Partition function of an Ising spin glass on a 3×3 torus

Spins σ = ±1 on sites a to i have H = −ΣJσσ′ over 18 bonds.
J = 1: ab, bh, cf, de, dg, eh, fi, gh, gi, hi
J = −1: ac, ad, ag, bc, be, ci, df, ef
Bound ln Z at kT = 2.

Bounds are rounded outwards (lower ones down, upper ones up), and the gaps between them come from the printed numbers.

As a trial state, keep only the tree ab, ad, bc, de, dg, ef, gh, hi. Correlations multiply along it, with t = tanh(1/2) = 0.4621, so the other bonds' J⟨σσ⟩ are: ac via b, t²; ag via d, t²; be via ad, t³; bh via adg, −t⁴; cf via bade, −t⁵; ci via badgh, −t⁶; df via e, t²; eh via dg, t³; fi via edgh, −t⁵; gi via h, t². Gibbs–Bogoliubov adds (4t² + 2t³ − t⁴ − 2t⁵ − t⁶)/T to 9 ln 2 + 8 ln cosh(1/2), so ln Z ≥ 7.676. Retuning the tree's correlations gives 7.911, with de moving most, to 0.79.

If a random tree contains each bond with probability ρ, then H is the mean of tree models with couplings J/ρ, and convexity bounds ln Z from above. With the three trees
ad, bc, bh, ci, de, dg, fi, gh
ab, ac, be, df, ef, eh, gi, hi
ac, ag, be, cf, ci, de, ef, hi
equally likely, ln Z ≤ 9 ln 2 + 4 ln cosh(3/2) + 4 ln cosh(3/4) ≤ 10.694. Over all 11,664 spanning trees, ρ is the effective resistance: 4/9 on every bond. That gives 10.495.

Any n sites can hold Σρ ≤ n − 1, and within that limit the best ρ evens out |J|/ρ. The densest part is the whole graph, with Σ|J| = 18 for eight tree bonds. So ln Z ≤ 9 ln 2 + 8 ln cosh(9/8) ≤ 10.495, whatever the signs.

Splitting Z by the relative signs of some spins merges them into one, which feels the sum of their fields. Each line bounds one branch's ln Z with its own best ρ, after any constant ΣJσσ′/T among the merged spins.
a = f: field b − 2d − e − g + i; 8 ln 2 + 6 ln cosh(7/6) + ln cosh(1) ≤ 9.3754
a = −f: field b − 2c + e − g − i; 8 ln 2 + 6 ln cosh(7/6) + ln cosh(1) ≤ 9.3754
a = f = h: field 2b − 2d + 2i; 7 ln 2 + 6 ln cosh(1) ≤ 7.455
a = f = −h: field −2d − 2e − 2g; 7 ln 2 + 3 ln cosh(4/3) + 3 ln cosh(2/3) ≤ 7.597
a = −f = h: field 2b − 2c + 2e; 7 ln 2 + 3 ln cosh(4/3) + 3 ln cosh(2/3) ≤ 7.597
a = −f = −h: field −2c − 2g − 2i; 7 ln 2 + 3 ln cosh(4/3) + 3 ln cosh(2/3) ≤ 7.597
a = f = h = b: field −c − 2d − e + 2i; 1 + 6 ln 2 + 5 ln cosh(1) ≤ 7.328
a = f = h = −b: field c − 2d + e + 2i; −1 + 6 ln 2 + 5 ln cosh(1) ≤ 5.328
a = f = −h = b: field −c − 2d − 3e − 2g; 6 ln 2 + 3 ln cosh(3/2) + 2 ln cosh(3/4) ≤ 7.242
a = f = −h = −b: field c − 2d − e − 2g; 6 ln 2 + 2 ln cosh(5/4) + ln cosh(1) + 2 ln cosh(3/4) ≤ 6.381
a = −f = h = b: field −3c + e; 1 + 6 ln 2 + ln cosh(3/2) + 4 ln cosh(5/8) ≤ 6.750
a = −f = h = −b: field −c + 3e; −1 + 6 ln 2 + ln cosh(3/2) + 4 ln cosh(5/8) ≤ 4.750
a = −f = −h = b: field −3c − e − 2g − 2i; 6 ln 2 + 3 ln cosh(3/2) + 2 ln cosh(3/4) ≤ 7.242
a = −f = −h = −b: field −c + e − 2g − 2i; 6 ln 2 + 2 ln cosh(5/4) + ln cosh(1) + 2 ln cosh(3/4) ≤ 6.381
The table sums Z over these branches and those of further splits, giving each its own retuned tree for the lower bound. The spins are picked greedily for the upper bound, in an untimed search. Gaps are relative to ln Z − 9 ln 2, which by enumeration is 2.134.
spins merged | ln Z ≥ | ln Z ≤ | gap | time
af | 8.036 | 10.069 | 95% | 0.09 s
afh | 8.231 | 8.950 | 34% | 0.1 s
afhb | 8.264 | 8.806 | 25% | 0.2 s
afhbi | 8.319 | 8.554 | 11% | 0.3 s
afhbid | 8.372 | 8.373 | 0.047% | 0.04 s

Of six rings of 3 bonds, beh and cfi are frustrated; of nine rings of 4 bonds, abhg, acfd, acig, bcfe, dfig and efih are frustrated. Enumeration gives the levels −10 (×16), −6 (×72), −2 (×160), 2 (×176), … and ln Z = 8.372. Bethe's choice ρ = 1 gives 8.400, which the bounds already show to be too high. At other temperatures, without branching, ln Z is bounded as follows.
T | tree ≥ | exact | reweighted ≤
8 | 6.31 | 6.38 | 6.56
4 | 6.57 | 6.81 | 7.45
1 | 12.11 | 12.85 | 18.79
1/2 | 21.62 | 22.77 | 36.70